Choosing N-representability conditions beyond P, Q and G: 4 electrons in 4 orbitals of the molecule C=C1N=C1NN with its H7–C1–C2–N3 dihedral at 95°

The molecule C₃H₅N₃ (SMILES C=C1N=C1NN, with its heavy atoms numbered from the left), turned about its C1–C2 bond so that the dihedral H7–C1–C2–N3 is 95° (from 180°). Bond lengths in Å: C1–C2, N3–C4, C4–N5 1.31; C2–N3 1.43; C2–C4 1.41. We keep 4 electrons in 4 localized RHF/6-31G orbitals, and freeze the other 40. Filled in the mean field: 1 = π(C2–N3–C4), 2 = π(C1–C2). Empty: 3 = π*(N3–C4–N5), 4 = π*(C2–N3).

H = Σ h_pq E_pq + ½ Σ (pq|rs)(E_pq E_rs − δ_qr E_ps), where E_pq = a_p†a_q + b_p†b_q, and a and b annihilate up and down electrons. Our bounds are for this finite model, defined by these rounded integrals, with h_pq = h_qp, (pq|rs) = (qp|rs) = (rs|pq) and all others zero. All energies are in millihartree.
h11 = −1502, h22 = −1239, h33 = −961, h44 = −1189, h12 = −15, h13 = −44, h14 = −65, h23 = 3, h24 = −20, h34 = 49
(11|11) = 459, (11|22) = 244, (11|33) = 435, (11|44) = 406, (22|22) = 475, (22|33) = 211, (22|44) = 346, (33|33) = 504, (33|44) = 342, (44|44) = 508
(12|12) = 4, (13|13) = 106, (14|14) = 89, (23|23) = 3, (24|24) = 23, (34|34) = 39
(11|12) = −5, (11|13) = 30, (11|14) = −38, (11|23) = −9, (11|24) = 35, (11|34) = −28, (22|12) = 8, (22|13) = 8, (22|14) = 53, (22|23) = 9, (22|24) = −34, (22|34) = 8, (33|12) = −9, (33|13) = −35, (33|14) = −65, (33|23) = −7, (33|24) = 27, (33|34) = −1, (44|12) = 13, (44|13) = 33, (44|14) = 64, (44|24) = 36, (44|34) = −2
(12|13) = −6, (12|14) = 16, (12|23) = 1, (12|24) = 3, (12|34) = 7, (13|14) = −25, (13|23) = −8, (13|24) = 5, (13|34) = −57, (14|23) = 9, (14|24) = 5, (14|34) = 35, (23|24) = −2, (23|34) = 6, (24|34) = −1

How cheaply can we bound the energy E of the lowest singlet to within 0.3? The variational 2-RDM (two-electron reduced density matrix) lower bound, or bootstrap, is a semidefinite program. Its unknowns are the one- and two-body moments (expectation values), and it minimizes ⟨H⟩ under conditions that the true state meets. The moments that it finds, the minimizer, need not be those of any state. They can be taken real, and averaged over spin rotations. We start with the sum rules ⟨N⟩ = 4, ⟨E_pq N⟩ = 4⟨E_pq⟩ and ⟨S²⟩ = 0, and with ⟨O†O⟩ ≥ 0 for every O that removes two electrons (the P condition), adds two (Q) or moves one (G). At each step we try further conditions, going on to larger ones, up to a limit, if none gains much. We shortlist them by their results, and from that list keep the cheapest that meets the target, or else the cheapest that gains at least two thirds as much as the best.

For orbital 1, say, α1 = a1†a1, β1 = b1†b1, α1′ = 1 − α1, n1 = E11, m1 = 2 − n1, S1 is its spin, and z1 and s1 project on zero and single occupation. A configuration lists the number of electrons in each orbital. The upper bound comes from a truncated configuration-interaction (CI) trial state, here CI in the configurations 2200, 0220, 0202, 0211, 2002, 1111, 2101 and 1120, at −3602.413. Its main configurations, with their weights rounded down, are 2200 97.5%, 0220 1.1%, 0202 0.68%, 0211 0.32%, 2002 0.15%, 1111 0.08%. We build several such states with the help of full CI, which is affordable here, and pick one with a small error. Full CI also guides the search, by showing how much is left to gain. Numbers are computed in floating point unless they are called proved. Proved bounds are rounded outwards. Unproved energies and gains can be off by 1 in their last digit, as we round them so that they add up. Working uses the printed numbers, an expectation value given without working uses the unrounded moments, and a 0 may be a small number rounded.

Step 1. P, Q and G give −3603.916, which leaves a gap of 1.503. We show a few of the moments, rounded, in units of 10⁻⁴. We mostly pick ones that differ a lot from the trial state's, or that a test below depends on.
moment | meaning | trial state | minimizer
m2 | holes in π(C1–C2) | 46 | 186
z1 | π(C2–N3–C4) empty | 212 | 219
m1n3 | holes in π(C2–N3–C4) times electrons in π*(N3–C4–N5) | 526 | 634
m1n4 | holes in π(C2–N3–C4) times electrons in π*(C2–N3) | 348 | 454
S1·S3 | spin correlation of π(C2–N3–C4) and π*(N3–C4–N5) | 2 | 9
S2·S3 | spin correlation of π(C1–C2) and π*(N3–C4–N5) | −2 | −54
E41² | a pair from π(C2–N3–C4) to π*(C2–N3) | −1637 | −1746
Against the trial state, the minimizer changes the terms of H that move no electrons by +3.06. Among the others, it saves most on moving a pair from π(C2–N3–C4) to π*(C2–N3) (−0.97), then a pair from π(C1–C2) to π*(C2–N3) (−0.81), then an electron from π(C2–N3–C4) to π*(C2–N3) (−0.81).
With K = n3 + n4 electrons excited, ⟨K(K − 1)⟩/⟨K⟩ would be 1 for double excitations alone. It is 0.99 in the trial state and 1.45 in the minimizer, whose excitations come in larger bunches.

Erdahl's T1 condition is ⟨O†O + OO†⟩ ≥ 0 for any sum O of products of three annihilators. The three-body terms cancel. T2 is like T1, but for products of a creator followed by two annihilators. The negative eigenvalues of the whole T1 matrix, over spin orbitals, add up to −397 in those units, with most weight on products of the orbitals 134 (14%), 133 (13%), 114 (13%) and 224 (10%). Those of T2 add up to −2361, led by 4†13 (8%), 1†23 (7%), 1†24 (7%) and 3†24 (7%).

To find the numbered tests, we scan thousands of simple inequalities at the minimizer, and pick a few that it breaks, favouring short ones with a large estimated gain.

(1) W = S1·S2 − S1·S3 vanishes unless π(C2–N3–C4) has an unpaired electron. If only orbital 2 has one too, W ≥ −¾, and if only 3 has, W ≥ −¼. If both have, W is 0 in the quartet and ±½√3 in the doublets. So, rounding down, W ≥ −⅞ s1.
⟨⅞ s1 + S1·S2 − S1·S3⟩ = ⅞(10) + (−15) − 9 = −15.25, which is impossible. The trial state gives 0.5.

(2) This tests the amplitude for moving a pair from π*(N3–C4–N5) to π*(C2–N3) with the T1 operators u = a1a3b3, v = a1a4b4 and w = a1a2b2, writing (u,v) for ⟨u†v + vu†⟩.
(u,u) = ⟨α1α3β3 + α1′α3′β3′⟩ = ⟨α1′ − α1′α3 − α1′β3 + α3β3⟩ = 224 − 156 − 161 + 129 = 36
(v,v) = ⟨α1α4β4 + α1′α4′β4′⟩ = ⟨α1′ − α1′α4 − α1′β4 + α4β4⟩ = 224 − 114 − 113 + 116 = 113
(w,w) = ⟨α1α2β2 + α1′α2′β2′⟩ = ⟨1 − α1′ − α2′ − β2′ + α1′α2′ + α1′β2′ + α2′β2′⟩ = 10000 − 224 − 93 − 93 + 46 + 56 + 37 = 9729
(u,v) = ⟨a4†b4†b3a3⟩ = 83
(u,w) = ⟨a3†b3†b2a2⟩ = 86
(v,w) = ⟨a4†b4†b2a2⟩ = −561
For O = 20u − 15v − w, (O,O) = 400(36) + 225(113) + 9729 − 600(83) − 40(86) + 30(−561) = −20516, which is impossible. The trial state gives 2806.

Braces limit O to some orbitals. Three sets in braces give the orbitals for each of O's three factors. Doublet or quartet limits O to that spin. We can ask that a few orbitals have a positive reduced density matrix, with only the electron numbers and spins that the other orbitals can complete. Its higher moments are new unknowns, shared with any other condition on those orbitals. A triangle inequality says that the probabilities of an occupation pattern on three spin orbitals and of its opposite have a nonnegative sum.
A condition's cost is its number of Lagrange multipliers: one for an equation or inequality, and r(r + 1)/2 for each spin block with r rows, which makes 424 for P, Q and G. Its least eigenvalue is that of its matrix at the current minimizer, in the moments' units, with a row for each distinct product of operators. Its gain is the rise in the bound when we add it and solve again. A density matrix has a row for each allowed state. Higher moments are chosen to make the least eigenvalue as large as possible, even where kept conditions share them.
To search for good orbitals for a type of condition, we estimate the gains of many choices, solve with up to three of the most promising, and list the best. Other candidates may just take the orbitals of a numbered test. In all we solve with 14 conditions, and list 8.
condition | cost | least eigenvalue | gain
(1) alone | 1 | – | 0.100
(2) with any coefficients | 6 | −33 | 0.441
density matrix of {1,2} | 15 | −3.1 | 0.148
T1 on {1,4}{1,4}{3,4} | 22 | −20 | 0.486
quartet T2 on {2,3,4} | 45 | −39 | 0.817
T1 on {1}{2,3,4}{2,3,4} | 51 | −39 | 0.817
density matrix of {1,2,3} | 78 | −7.7 | 0.786
all triangle inequalities | 112 | −5.1 | 0.101
We keep quartet T2 on {2,3,4}, and the gap falls to 0.686.

Step 2.
moment | meaning | trial state | minimizer
m2 | holes in π(C1–C2) | 46 | 93
m1m2 | holes in π(C2–N3–C4) times holes in π(C1–C2) | 12 | 76
m1n3 | holes in π(C2–N3–C4) times electrons in π*(N3–C4–N5) | 526 | 572
m1n4 | holes in π(C2–N3–C4) times electrons in π*(C2–N3) | 348 | 389
E31² | a pair from π(C2–N3–C4) to π*(N3–C4–N5) | −2085 | −2144
⟨K(K − 1)⟩/⟨K⟩ is 1.17, against 0.99 in the trial state.

The negative eigenvalues of T1 add up to −117, led by 134 (16%), 114 (15%), 113 (12%) and 244 (10%). Those of T2 add up to −636, led by 1†24 (9%), 1†23 (9%), 4†13 (9%) and 3†24 (6%).

(3) This tests the amplitude for moving an electron from π*(N3–C4–N5) to π*(C2–N3) with the T1 operators u = a1a3b4, v = a1a3b3 and w = a2a3b3.
(u,u) = ⟨α1α3β4 + α1′α3′β4′⟩ = ⟨α1′ − α1′α3 − α1′β4 + α3β4⟩ = 226 − 143 − 97 + 31 = 17
(v,v) = ⟨α1α3β3 + α1′α3′β3′⟩ = ⟨α1′ − α1′α3 − α1′β3 + α3β3⟩ = 226 − 143 − 143 + 128 = 68
(w,w) = ⟨α2α3β3 + α2′α3′β3′⟩ = ⟨α2′ − α2′α3 − α2′β3 + α3β3⟩ = 47 − 23 − 15 + 128 = 137
(u,v) = ⟨−b4†b3α1′ + b4†b3α3⟩ = −(−73) + (−42) = 31
(u,w) = ⟨a1†b4†b3a2⟩ = −22
(v,w) = ⟨−a2†a1 + a2†a1α3 + a2†a1β3⟩ = −21 + 27 + 24 = 30
For O = 4u − 2v + w, (O,O) = 16(17) + 4(68) + 137 − 16(31) + 8(−22) − 4(30) = −111, which is impossible. The trial state gives 13.1.

We solve with 10 conditions, and list 5.
condition | cost | least eigenvalue | gain
(3) alone | 1 | – | 0.075
quartet T2 on {1,2} | 3 | 0.16 | 0.000
density matrix of {1,2} | 15 | 0.04 | 0.000
T1 on {3}{1,2}{3,4} | 24 | −7.8 | 0.078
T1 on {1,3,4} | 37 | −9.5 | 0.202
The last addition has cut the gain of the density matrix of {1,2} from 0.148 to 0.000. We keep T1 on {1,3,4}, and the gap falls to 0.484.

Step 3. The unit is now 10⁻⁵.
moment | meaning | trial state | minimizer
m2 | holes in π(C1–C2) | 465 | 889
m2n3 | holes in π(C1–C2) times electrons in π*(N3–C4–N5) | 160 | 630
m2n4 | holes in π(C1–C2) times electrons in π*(C2–N3) | 732 | 1284
E31² | a pair from π(C2–N3–C4) to π*(N3–C4–N5) | −20845 | −21226
E21n4 | an electron from π(C2–N3–C4) to π(C1–C2), times electrons in π*(C2–N3) | 229 | −214

The negative eigenvalues of T1 add up to −977, led by 134 (15%), 124 (14%), 114 (11%) and 234 (11%). Those of T2 add up to −4868, led by 1†23 (8%), 4†13 (7%), 1†24 (7%) and 3†24 (7%).

(4) This tests the amplitude for moving two electrons from π(C1–C2) and π*(N3–C4–N5) to π(C2–N3–C4) and π*(C2–N3) with the T1 operators u = b1a2a4, v = a2b2a3, w = a2b2a4 and x = a1b1a4.
(u,u) = ⟨β1α2α4 + β1′α2′α4′⟩ = ⟨α4 + β1′α2′ − β1′α4 − α2′α4⟩ = 87
(v,v) = ⟨α2β2α3 + α2′β2′α3′⟩ = ⟨α3 + α2′β2′ − α2′α3 − β2′α3⟩ = 1418
(w,w) = ⟨α2β2α4 + α2′β2′α4′⟩ = ⟨α4 + α2′β2′ − α2′α4 − β2′α4⟩ = 806
(x,x) = ⟨α1β1α4 + α1′β1′α4′⟩ = ⟨α4 + α1′β1′ − α1′α4 − β1′α4⟩ = 1465
(u,v) = ⟨−a4†b1†b2a3⟩ = 256
(u,w) = ⟨b2†b1α2′ − b2†b1α4⟩ = 46
(u,x) = ⟨a2†a1β1′ − a2†a1α4⟩ = 258
(v,w) = ⟨a4†a3 − a4†a3α2′ − a4†a3β2′⟩ = −714
(v,x) = 0
(w,x) = ⟨a2†b2†b1a1⟩ = 454
For O = 10u − 3v − 3w − x, (O,O) = 100(87) + 9(1418) + 9(806) + 1465 − 60(256) − 60(46) − 20(258) + 18(−714) + 6(0) + 6(454) = −3227, which is impossible. The trial state gives 2971. Mixing in 3227/6198 ≈ 52% of the trial state would repair it, so alone it can close at most that much of the gap.

We solve with 9 conditions, and list 5.
condition | cost | least eigenvalue | gain
(4) alone | 1 | – | 0.037
density matrix of {1,2} | 15 | 0.88 | 0.000
T1 on {1,2}{1,2}{3,4} | 39 | −46 | 0.051
quartet T2 on {1,3,4} | 45 | −34 | 0.043
T1 on {2}{1,2,3}{1,3,4} | 72 | −54 | 0.088
We keep T1 on {2}{1,2,3}{1,3,4}, and the gap falls to 0.396.

Step 4. The unit is now 10⁻⁶.
moment | meaning | trial state | minimizer
m2 | holes in π(C1–C2) | 4648 | 7702
m1n3 | holes in π(C2–N3–C4) times electrons in π*(N3–C4–N5) | 52618 | 54221
m1n4 | holes in π(C2–N3–C4) times electrons in π*(C2–N3) | 34825 | 36114
S2·S3 | spin correlation of π(C1–C2) and π*(N3–C4–N5) | −245 | −829
E31² | a pair from π(C2–N3–C4) to π*(N3–C4–N5) | −208450 | −211107
Against the trial state, the minimizer changes the terms of H that move no electrons by +1.15. Among the others, it saves most on moving a pair from π(C2–N3–C4) to π*(N3–C4–N5) (−0.28), then an electron from π(C2–N3–C4) to π*(C2–N3) (−0.25), then an electron from π(C1–C2) to π*(C2–N3) (−0.21).

The negative eigenvalues of T1 add up to −4361, led by 134 (17%), 124 (12%), 234 (11%) and 133 (11%). Those of T2 add up to −19727, led by 3†24 (8%), 1†23 (7%), 1†24 (7%) and 2†13 (6%).

(5) This tests the amplitude for moving an electron from π*(N3–C4–N5) to π*(C2–N3) with the T1 operators u = b1a3a4, v = a1a3b4, w = a1a3b3 and x = a2b2a4.
(u,u) = ⟨β1α3α4 + β1′α3′α4′⟩ = ⟨β1′ − β1′α3 − β1′α4 + α3α4⟩ = 93
(v,v) = ⟨α1α3β4 + α1′α3′β4′⟩ = ⟨α1′ − α1′α3 − α1′β4 + α3β4⟩ = 2243
(w,w) = ⟨α1α3β3 + α1′α3′β3′⟩ = ⟨α1′ − α1′α3 − α1′β3 + α3β3⟩ = 7085
(x,x) = ⟨α2β2α4 + α2′β2′α4′⟩ = ⟨α4 + α2′β2′ − α2′α4 − β2′α4⟩ = 8300
(u,v) = ⟨−a1†b4†b1a4⟩ = −206
(u,w) = ⟨−a4†b1†b3a1⟩ = 106
(u,x) = ⟨−a3†b1†b2a2⟩ = 813
(v,w) = ⟨−b4†b3α1′ + b4†b3α3⟩ = 2928
(v,x) = 0
(w,x) = 0
For O = 15u + 4v − 2w − x, (O,O) = 225(93) + 16(2243) + 4(7085) + 8300 + 120(−206) − 60(106) − 30(813) − 16(2928) − 8(0) + 4(0) = −8865, which is impossible. The trial state gives 8955.

We solve with 13 conditions, and list 7.
condition | cost | least eigenvalue | gain
(5) with any coefficients | 10 | −45 | 0.004
density matrix of {1,2} | 15 | 23 | 0.000
(5) for every choice of orbitals | 24 | – | 0.003
T1 on {1,2}{1,2}{3,4} | 39 | −48 | 0.002
quartet T2 on {1,2,3} | 45 | −112 | 0.004
T1 on {3}{1,2,4}{1,3,4} | 72 | −364 | 0.045
all triangle inequalities | 112 | 0 | 0.000
We keep T1 on {3}{1,2,4}{1,3,4}, and the gap falls to 0.351.

Step 5.
moment | meaning | trial state | minimizer
m2 | holes in π(C1–C2) | 4648 | 7150
m1n3 | holes in π(C2–N3–C4) times electrons in π*(N3–C4–N5) | 52618 | 53783
m1n4 | holes in π(C2–N3–C4) times electrons in π*(C2–N3) | 34825 | 35702
m2n4 | holes in π(C1–C2) times electrons in π*(C2–N3) | 7318 | 10348
E31² | a pair from π(C2–N3–C4) to π*(N3–C4–N5) | −208450 | −210659

The negative eigenvalues of T1 add up to −1950, led by 134 (20%), 124 (14%), 234 (11%) and 133 (10%). Those of T2 add up to −9021, led by 1†23 (8%), 3†24 (7%), 1†12 (6%) and 1†24 (6%).

(6) This tests the amplitude for moving two electrons from π(C1–C2) and π*(N3–C4–N5) to π(C2–N3–C4) and π*(C2–N3) with the T1 operators u = b1a3a4, v = b1a2a4, w = a2b2a3 and x = a2a3b3.
(u,u) = ⟨β1α3α4 + β1′α3′α4′⟩ = ⟨β1′ − β1′α3 − β1′α4 + α3α4⟩ = 84
(v,v) = ⟨β1α2α4 + β1′α2′α4′⟩ = ⟨α4 + β1′α2′ − β1′α4 − α2′α4⟩ = 1048
(w,w) = ⟨α2β2α3 + α2′β2′α3′⟩ = ⟨α3 + α2′β2′ − α2′α3 − β2′α3⟩ = 14516
(x,x) = ⟨α2α3β3 + α2′α3′β3′⟩ = ⟨α2′ − α2′α3 − α2′β3 + α3β3⟩ = 13664
(u,v) = ⟨−a3†a2β1′ + a3†a2α4⟩ = 79
(u,w) = ⟨a4†b1†b2a2⟩ = −556
(u,x) = ⟨−a4†b1†b3a2⟩ = 900
(v,w) = ⟨−a4†b1†b2a3⟩ = 2587
(v,x) = ⟨a3†b3†b1a4⟩ = 237
(w,x) = ⟨b3†b2α2′ − b3†b2α3⟩ = −97
For O = 17u − 4v + w − x, (O,O) = 289(84) + 16(1048) + 14516 + 13664 − 136(79) + 34(−556) − 34(900) − 8(2587) + 8(237) − 2(−97) = −9630, which is impossible. The trial state gives 11065. So alone it can close at most 9630/20695 ≈ 47% of the gap.

We solve with 16 conditions, and list 7.
condition | cost | least eigenvalue | gain
(6) alone | 1 | – | 0.003
density matrix of {1,2} | 15 | 21 | 0.000
(6) for every choice of orbitals | 24 | – | 0.003
T1 on {1,2,4} | 37 | −11 | 0.000
quartet T2 on {1,2,3} | 45 | −94 | 0.003
density matrix of {1,3,4} | 78 | −36 | 0.072
T1 on {4}{1,2,3}{1,2,3,4} | 84 | −279 | 0.008
We keep the density matrix of {1,3,4}, and the gap falls to 0.279.

T2′ extends T2 by letting each of its two squares add its own single annihilators, on any of the same orbitals, to O.
These five additions cost 304, and meet the target. Leaving out each addition in turn would lose 0.003, 0.000, 0.006, 0.007 and 0.072. So T1 on {2}{1,2,3}{1,3,4}, the costliest that the target can spare, could now be dropped, which would save 72 and leave a gap of 0.285. For comparison, P, Q and G would leave 0.283 with all of T1 at a cost of 220, or 0.262 with all of T2′ at a cost of 2928.

For the conditions that we kept, the Lagrange multipliers write H as a constant plus terms with nonnegative expectation values (a sum-of-squares certificate, too long to print). Rounding them and the trial state, checking in exact arithmetic and rounding the result outwards proves −3602.693 ≤ E ≤ −3602.413.
Evaluating the certificate in the trial state shows where the remaining gap is, rounded so as to add up: 0.064 in P, 0.063 in Q, 0.051 in G, 0.007 in quartet T2 on {2,3,4}, 0.014 in T1 on {2}{1,2,3}{1,3,4}, 0.010 in T1 on {3}{1,2,4}{1,3,4} and 0.070 in the density matrix of {1,3,4}. The other condition has under 0.001. Full CI gives −3602.675, so 0.262 of the gap is the trial state's own error.